An electron in a fourfold-symmetric island with 9 facets

In nm, the crystal is cut out by z ≥ 0, x + y ≤ 5 and x + y + 3z ≤ 9, with their images under x → −x, y → −y and x ↔ y. Bound the lowest eigenvalue λ of the continuum −∇² with hard walls, and the confinement energy 38.1λ/m meV for an effective mass of m = 0.13 electron masses.

Bounds are rounded outwards (lower ones down, upper ones up). Gaps, percentages and energies in meV come from the printed bounds.

facet | copies | corners | area | distance from (0, 0, 3/2) | copies×area/distance
z = 0 | 1 | (0, −5, 0), (5, 0, 0), (0, 5, 0), (−5, 0, 0) | 50 | 3/2 | 100/3
x + y = 5 | 4 | (5, 0, 0), (0, 5, 0), (0, 5, 4/3), (5, 0, 4/3) | 20√2/3 | 5√2/2 | 32/3
x + y + 3z = 9 | 4 | (0, 0, 3), (5, 0, 4/3), (0, 5, 4/3) | 25√11/6 | 9√11/22 | 1100/27

The volume is 25 + 400/9 + 25 = 850/9, and a ball of that volume has a lower level (Faber–Krahn), so λ ≥ 1.236. A trial state that is constant on scaled copies of the surface gives λ ≤ π²Σ(area/distance)/(3×volume) ≈ π²×84.741/(3×94.444), at most 2.952.

The section at height z has the area S = 50 for 0 ≤ z ≤ 4/3 and 162 − 108z + 18z² for 4/3 ≤ z ≤ 3. By Faber–Krahn in the plane it costs at least V = (2.4048255…)²π/S, so the lowest level of −f″ + Vf is a lower bound. With each slab's least V, integrate −f″ + Vf = 1.74f downwards from f(3) = 0:

down to z | largest S | V ≥ | −f′/f
2.8 | 0.7200 | 25.2 | 6.47
2.6 | 2.880 | 6.30 | 3.30
2.4 | 6.480 | 2.80 | 2.13
2.2 | 11.52 | 1.57 | 1.47
2 | 18.00 | 1.00 | 1.02
1.8 | 25.92 | 0.700 | 0.668
1.6 | 35.28 | 0.514 | 0.368
1.4 | 46.08 | 0.394 | 0.088
1.2 | 50.00 | 0.363 | −0.189
1 | 50.00 | 0.363 | −0.489
0.8 | 50.00 | 0.363 | −0.855
0.6 | 50.00 | 0.363 | −1.37
0.4 | 50.00 | 0.363 | −2.30
0.2 | 50.00 | 0.363 | −4.85
0 | 50.00 | 0.363 | −459

With no node, λ ≥ 1.74. Among states even under x → −x and y → −y, Liu's Crouzeix–Raviart bound (13372 faces) puts the first two levels above 2.01 and 3.33. Given the second, Lehmann–Goerisch turns each Ritz upper bound into a lower one, here with polynomials on 66 tetrahedra:

degree | functions | lower | upper | gap/upper | time
2 | 74 | 2.17 | 2.37 | 8.4% | 10 ms
3 | 264 | 2.2916 | 2.3016 | 0.43% | 30 ms
4 | 644 | 2.2974 | 2.2991 | 0.074% | 70 ms
6 | 2238 | 2.29844 | 2.29871 | 0.012% | 0.5 s

With 2.29844 ≤ λ ≤ 2.29871, the energy is 673.619 to 673.699 meV, of which Faber–Krahn proves 54% and the slices 76%. The lowest level that is odd under x → −x lies in [3.3173, 3.3210], by the same method, so it is 298.5 to 299.7 meV higher.